One electron on the bare nuclei of C₃H₅NO₂ (SMILES CC(=O)NC=O)

The 11 nuclei of C₃H₅NO₂ are fixed by this idealized Z-matrix, in bohr and degrees:
C1
C2 C1 2.85
O3 C2 2.3 C1 122
N4 C2 2.6 C1 114 O3 180
C5 N4 2.6 C2 123 C1 175
O6 C5 2.3 N4 122 C2 −170
H7 C1 2.05 C2 112 O3 170
H8 C1 2.05 C2 109 O3 50
H9 C1 2.05 C2 109 O3 −70
H10 N4 1.9 C2 121 C1 5
H11 C5 2.1 N4 115 C2 5
One nonrelativistic electron in ℝ³ has H = −½Δ − Σ Zᵢ/rᵢ in atomic units. We enclose the deepest levels of this ion, C₃H₅NO₂⁴⁵⁺.

Bounds are rounded outwards (lower ones down, upper ones up). Percentages come from the printed numbers.

Near a nucleus Z, the other 10 attract by Φ + U₁ + U₂ + …, where the multipole Uₗ has the angular mean square (Mₗrˡ)²/(2l+1), so M₁ is the field. Its 1s level should be near e = −Z²/2 − Φ. Distances are shown rounded, but all sums use them unrounded.
C1: Φ = 6/2.85 + 8/4.51 + 7/4.57 + 6/7.04 + 8/8.84 + 3×1/2.05 + 1/4.84 + 1/7.72 ≈ 8.966, so e ≈ −26.966. The fields, 0.74 from C2, 0.39 from O3, 0.33 from N4, 0.24 from H7 and 6 more, combine to M₁ = 1.38; M₂ = 0.277 and M₃ = 0.209.
C2: Φ = 6/2.85 + 8/2.3 + 7/2.6 + 6/4.57 + 8/6.66 + 1/4.09 + 2×1/4.02 + 1/3.93 + 1/4.91 ≈ 11.991, so e ≈ −29.991. The fields, 1.5 from O3, 1.0 from N4, 0.74 from C1, 0.29 from C5 and 6 more, combine to M₁ = 0.713; M₂ = 0.783 and M₃ = 0.435.
O3: Φ = 6/4.51 + 6/2.3 + 7/4.33 + 6/5.31 + 8/7.60 + 1/6.17 + 1/5.01 + 1/5.24 + 1/6.01 + 1/4.67 ≈ 8.671, so e ≈ −40.671. The fields, 1.1 from C2, 0.37 from N4, 0.29 from C1, 0.21 from C5 and 6 more, combine to M₁ = 2.02; M₂ = 0.592 and M₃ = 0.221.
N4: Φ = 6/4.57 + 2×6/2.6 + 8/4.33 + 8/4.29 + 1/4.71 + 1/6.02 + 1/5.79 + 1/1.9 + 1/3.97 ≈ 10.970, so e ≈ −35.470. The fields, 0.89 from C2, 0.89 from C5, 0.44 from O6, 0.43 from O3 and 6 more, combine to M₁ = 0.947; M₂ = 0.644 and M₃ = 0.273.
C5: Φ = 6/7.04 + 6/4.57 + 8/5.31 + 7/2.6 + 8/2.3 + 1/7.29 + 1/8.30 + 1/8.18 + 1/3.82 + 1/2.1 ≈ 10.959, so e ≈ −28.959. The fields, 1.5 from O6, 1.0 from N4, 0.29 from C2, 0.28 from O3 and 6 more, combine to M₁ = 1.06; M₂ = 0.846 and M₃ = 0.398.
O6: Φ = 6/8.84 + 6/6.66 + 8/7.60 + 7/4.29 + 6/2.3 + 1/8.66 + 1/10.1 + 1/10.0 + 1/4.64 + 1/3.86 ≈ 7.662, so e ≈ −39.662. The fields, 1.1 from C5, 0.38 from N4, 0.14 from O3, 0.14 from C2 and 6 more, combine to M₁ = 1.93; M₂ = 0.606 and M₃ = 0.227.

Cutting space into disjoint balls and their exterior, with Neumann conditions, lowers every level. For a nucleus alone in a ball of radius d, the slopes of hydrogen's regular s and p solutions at Zd give floors, in units of Z²: O (d = 1) has its first two levels above −0.501×64 and −0.159×64; N (d = 0.8) has its first two levels above −0.503×49 and −0.181×49; C (d = 0.8) has its first two levels above −0.509×36 and −0.193×36; H (d = 0.6) has no level under −2.557. In C2's ball the others attract by at most Σ Z/(distance − 0.8) ≈ 6/2.05 + 8/1.5 + 7/1.8 + 6/3.77 + 8/5.86 + 1/3.29 + 2×1/3.22 + 1/3.13 + 1/4.11, which rounds up to 16.6. The exterior's potential is harmonic, so it is lowest on some ball's surface. For each ball, here are that attraction, the floors under its first two levels, and the floor under the potential on its surface.
ball | others | first | second | surface
C1 | 11.7 | −30.1 | −18.7 | −19.2
C2 | 16.6 | −35.0 | −23.6 | −24.1
O3 | 12.2 | −44.3 | −22.4 | −20.2
N4 | 14.7 | −39.4 | −23.6 | −23.5
C5 | 15.1 | −33.5 | −22.1 | −22.6
O6 | 10.8 | −42.9 | −21.0 | −18.8
H10 (the worst H) | 14.8 | −17.4 | – | −16.5
So at most 6 levels lie under ρ = −24.1, set by C2's surface, and the ground energy is at least −44.3, against −1058 for the united atom.

With that count, Temple's lower bound lies about σ²/(−24.1 − e) under the energy of a trial function with variance σ². A plain 1s has σ² ≈ M₁²/Z² + 9M₂²/2Z⁴ + 45M₃²/Z⁶. The factor 1 + Σ Uₗ(1/(lZ²) + r/((l+1)Z)), over l ≤ L, cancels those multipoles and gains about 9M₁²/4Z⁴ + 15M₂²/2Z⁶ + 525M₃²/8Z⁸.
C1: σ² ≈ 1.38²/36 + 0.277²/288 + 0.209²/1037 ≈ 0.053, and with every remainder bounded it is at most 0.054, costing 0.054/2.87 = 0.019. Polarizing gains 0.0033 + 1.2×10⁻⁵ + 1.7×10⁻⁶, and leaves σ² ≤ 0.00066, 0.00018, 0.00012 for L = 1, 2, 3.
C2: σ² ≈ 0.713²/36 + 0.783²/288 + 0.435²/1037 ≈ 0.016, and with every remainder bounded it is at most 0.017, costing 0.017/5.89 = 0.0029. Polarizing gains 0.00088 + 9.9×10⁻⁵ + 7.4×10⁻⁶, and leaves σ² ≤ 0.0026, 0.00028, 4.1×10⁻⁵ for L = 1, 2, 3.
O3: σ² ≈ 2.02²/64 + 0.592²/910 + 0.221²/5825 ≈ 0.064, and with every remainder bounded it is at most 0.065, costing 0.065/16.6 = 0.0039. Polarizing gains 0.0022 + 1.0×10⁻⁵ + 1.9×10⁻⁷, and leaves σ² ≤ 0.00060, 5.4×10⁻⁵, 4.1×10⁻⁵ for L = 1, 2, 3.
N4: σ² ≈ 0.947²/49 + 0.644²/534 + 0.273²/2614 ≈ 0.019, and with every remainder bounded it is at most 0.020, costing 0.020/11.4 = 0.0018. Polarizing gains 0.00084 + 2.6×10⁻⁵ + 8.5×10⁻⁷, and leaves σ² ≤ 0.00084, 4.5×10⁻⁵, 8.5×10⁻⁶ for L = 1, 2, 3.
C5: σ² ≈ 1.06²/36 + 0.846²/288 + 0.398²/1037 ≈ 0.034, and with every remainder bounded it is at most 0.035, costing 0.035/4.86 = 0.0072. Polarizing gains 0.0020 + 0.00012 + 6.2×10⁻⁶, and leaves σ² ≤ 0.0029, 0.00030, 8.0×10⁻⁵ for L = 1, 2, 3.
O6: σ² ≈ 1.93²/64 + 0.606²/910 + 0.227²/5825 ≈ 0.059, and with every remainder bounded it is at most 0.059, costing 0.059/15.6 = 0.0038. Polarizing gains 0.0020 + 1.1×10⁻⁵ + 2.0×10⁻⁷, and leaves σ² ≤ 0.00060, 4.8×10⁻⁵, 3.5×10⁻⁵ for L = 1, 2, 3.

Lehmann's method treats the 6 functions together: if (H−λ)(H−ρ) is negative on the span of m of them, m levels lie between λ and ρ. Terms between sites are bounded by Cauchy–Schwarz. This and Ritz's upper bounds take 0.9 s of interval arithmetic. The table has each level's enclosure without polarization, its widths before rounding as L grows, and the best enclosure.
level | near | L=0 | widths at L=1, 2, 3 | best | width/Φ
1 | O3 | [−40.6746, −40.6706] | 4×10⁻⁵, 3×10⁻⁶, 2×10⁻⁶ | [−40.672954, −40.672951] | 3×10⁻⁵%
2 | O6 | [−39.6663, −39.6624] | 4×10⁻⁵, 3×10⁻⁶, 2×10⁻⁶ | [−39.664546, −39.664543] | 4×10⁻⁵%
3 | N4 | [−35.4721, −35.4703] | 7×10⁻⁵, 4×10⁻⁶, 7×10⁻⁷ | [−35.4711781, −35.4711773] | 7×10⁻⁶%
4 | C2 | [−29.9936, −29.9906] | 0.0004, 5×10⁻⁵, 8×10⁻⁶ | [−29.991690, −29.991681] | 8×10⁻⁵%
5 | C5 | [−28.9662, −28.9590] | 0.0006, 6×10⁻⁵, 2×10⁻⁵ | [−28.96115, −28.96112] | 0.0003%
6 | C1 | [−26.985, −26.965] | 0.0002, 6×10⁻⁵, 4×10⁻⁵ | [−26.96899, −26.96894] | 0.0006%

The O levels spread over at least 1.00, from O3 up to O6. The C levels spread over at least 3.02, from C2 up to C1. To more digits C1's e is in [−26.9656087, −26.9656086], so level 6 lies between 0.00333 and 0.00339 below it. The balls' −44.3 was 8.9% too low.